Critical couplings of the well e^(−r) + e^(−3r/2), from Birman–Schwinger traces

In the continuum in three dimensions, H = −∇² − g v(r) (ħ = 1, mass ½), with v(r) = e^(−r) + e^(−3r/2). Bound states with ℓ = 0 appear at couplings g₁ < g₂ < …. Bound the first two from the sums Tₙ = Σⱼ gⱼ⁻ⁿ, then repeat for v multiplied by e^(−r) and for v multiplied by r.

Bounds are rounded outwards (lower ones down, upper ones up). Percentages come from the printed numbers.

At zero energy the reduced radial function obeys f″ = −g v f. Starting from f(∞) = 1, it is regular when the Jost function D(g) = f(0) vanishes. In f = Σ(−g)ⁿfₙ, with f₀ = 1, each fₙ₊₁ is v fₙ integrated twice from infinity. With D = Σ(−g)ⁿdₙ:

v f₀ = e^(−r) + e^(−3r/2)
f₁ = e^(−r) + 4e^(−3r/2)/9
d₁ = 1 + 4/9 = 13/9 ≈ 1.444444
v f₁ = e^(−2r) + 13e^(−5r/2)/9 + 4e^(−3r)/9
f₂ = e^(−2r)/4 + 52e^(−5r/2)/225 + 4e^(−3r)/81
d₂ = 1/4 + 52/225 + 4/81 = 4297/8100 ≈ 0.5304938
v f₂ = e^(−3r)/4 + 433e^(−7r/2)/900 + 568e^(−4r)/2025 + 4e^(−9r/2)/81
f₃ = e^(−3r)/36 + 433e^(−7r/2)/11025 + 71e^(−4r)/4050 + 16e^(−9r/2)/6561
d₃ = 1/36 + 433/11025 + 71/4050 + 16/6561 = 2797651/32148900 ≈ 0.08702167
v f₃ = e^(−4r)/36 + 2957e^(−9r/2)/44100 + 11273e^(−5r)/198450 + 6551e^(−11r/2)/328050 + 16e^(−6r)/6561
f₄ = e^(−4r)/576 + 2957e^(−9r/2)/893025 + 11273e^(−5r)/4961250 + 13102e^(−11r/2)/19847025 + 4e^(−6r)/59049
d₄ = 1/576 + 2957/893025 + 11273/4961250 + 13102/19847025 + 4/59049 ≈ 0.008047428
d₅ ≈ 0.0004768576, d₆ ≈ 0.00001963707

Decimals are shown rounded, and later steps use unrounded values. D is the determinant Π(1 − g/gⱼ) of a positive kernel, so T₁ = d₁, T₂ = d₁T₁ − 2d₂, and so on by Newton's identities:

T₂ = 169/81 − 4297/4050 = 4153/4050 ≈ 1.025432
T₃ = 53989/36450 − 55861/72900 + 2797651/10716300 = 209177/214326 ≈ 0.9759758
T₄ ≈ 1.4097429 − 0.5439854 + 0.1256980 − 0.0321897 ≈ 0.9592658
T₅ ≈ 0.9478520, T₆ ≈ 0.9374849

Positivity means Tₙ^(−1/n) < g₁ < Tₙ₋₁/Tₙ. By Bonferroni's inequalities, the first zero of D cut off at order n is a lower bound for odd n and an upper one for even n. A validated node count gives 1.01082647 < g₁ < 1.01082648, and brackets give each printed bound's relative error, from the middle of that interval.

n | Tₙ^(−1/n) | Tₙ₋₁/Tₙ | zero at order n
1 | 0.69 (32%) | none | 0.69 (32%)
2 | 0.987 (2.4%) | 1.41 (39%) | none
3 | 1.0081 (0.27%) | 1.051 (4.0%) | 0.998 (1.3%)
4 | 1.01045 (0.037%) | 1.0175 (0.66%) | 1.01163 (0.079%)
5 | 1.010768 (0.0058%) | 1.0121 (0.13%) | 1.010793 (0.0033%)
6 | 1.0108171 (0.00093%) | 1.01106 (0.023%) | 1.0108276 (0.00011%)

Four traces also define a 2×2 Ritz problem, (T₁ − gT₂)(T₃ − gT₄) = (T₂ − gT₃)², or g² − 12.36015g + 11.50649 = 0. Its roots G₁ ≈ 1.014144 and G₂ ≈ 11.346 give g₁ ≤ 1.0142, 2.0 times closer than T₃/T₄, and g₂ ≤ 11.35. Taking G₂⁻⁴ ≈ 0.0000603 out of T₄ raises that trace's bound from 1.010451 to g₁ ≥ 1.010466, which removes 4.0% of its error. Taking G₁⁻² ≈ 0.97230 out of T₂ gives g₂ ≥ 4.33, which is 17% below the node count's g₂ ≈ 5.1868.

For v multiplied by e^(−r):
v f₀ = e^(−2r) + e^(−5r/2)
f₁ = e^(−2r)/4 + 4e^(−5r/2)/25
d₁ = 1/4 + 4/25 = 41/100 = 0.41
v f₁ = e^(−4r)/4 + 41e^(−9r/2)/100 + 4e^(−5r)/25
f₂ = e^(−4r)/64 + 41e^(−9r/2)/2025 + 4e^(−5r)/625
d₂ = 1/64 + 41/2025 + 4/625 = 136961/3240000 ≈ 0.04227191
v f₂ = e^(−6r)/64 + 4649e^(−13r/2)/129600 + 1349e^(−7r)/50625 + 4e^(−15r/2)/625
f₃ = e^(−6r)/2304 + 4649e^(−13r/2)/5475600 + 1349e^(−7r)/2480625 + 16e^(−15r/2)/140625
d₃ = 1/2304 + 4649/5475600 + 1349/2480625 + 16/140625 ≈ 0.001940659
d₄ ≈ 0.00005016025
T₂ = 1681/10000 − 136961/1620000 = 135361/1620000 ≈ 0.08355617
T₃ = 5549801/162000000 − 5615401/324000000 + 5206874809/894348000000 ≈ 0.02274852
T₄ ≈ 0.009326895 − 0.003532079 + 0.0007956704 − 0.0002006410 ≈ 0.006389845
Then g² − 43.80317g + 142.8675 = 0, so 3.5369 ≤ g₁ ≤ 3.550 and, from T₂, 15.4 ≤ g₂ ≤ 40.3.

For v multiplied by r:
v f₀ = r e^(−r) + r e^(−3r/2)
f₁ = (2 + r)e^(−r) + (16/27 + 4r/9)e^(−3r/2)
d₁ = 2 + 16/27 = 70/27 ≈ 2.592593
v f₁ = (2r + r²)e^(−2r) + (70r/27 + 13r²/9)e^(−5r/2) + (16r/27 + 4r²/9)e^(−3r)
f₂ = (7/8 + r + r²/4)e^(−2r) + (9344/16875 + 2648r/3375 + 52r²/225)e^(−5r/2) + (56/729 + 32r/243 + 4r²/81)e^(−3r)
d₂ = 7/8 + 9344/16875 + 56/729 = 5487679/3645000 ≈ 1.505536
d₃ ≈ 0.3755732, d₄ ≈ 0.05183796
T₂ = 4900/729 − 5487679/1822500 = 751369/202500 ≈ 3.710464
T₃ = 5259583/546750 − 38413753/9841500 + 251594486863/223298222175 ≈ 6.843200
T₄ ≈ 17.74163 − 5.586238 + 0.9737083 − 0.2073518 ≈ 12.92175
Then g² − 7.264525g + 3.560055 = 0, so 0.527440 ≤ g₁ ≤ 0.52852 and, from T₂, 2.76 ≤ g₂ ≤ 6.74.

In these two cases node counts give g₁ ≈ 3.5382 and 0.527531, and g₂ ≈ 18.482 and 3.2406, so g₂/g₁ goes from 5.13 to 5.22 and 6.14. Bargmann's 1/T₁ now falls short of g₁ by 31% and 27%, and T₂^(−1/2) by 2.2% and 1.6%.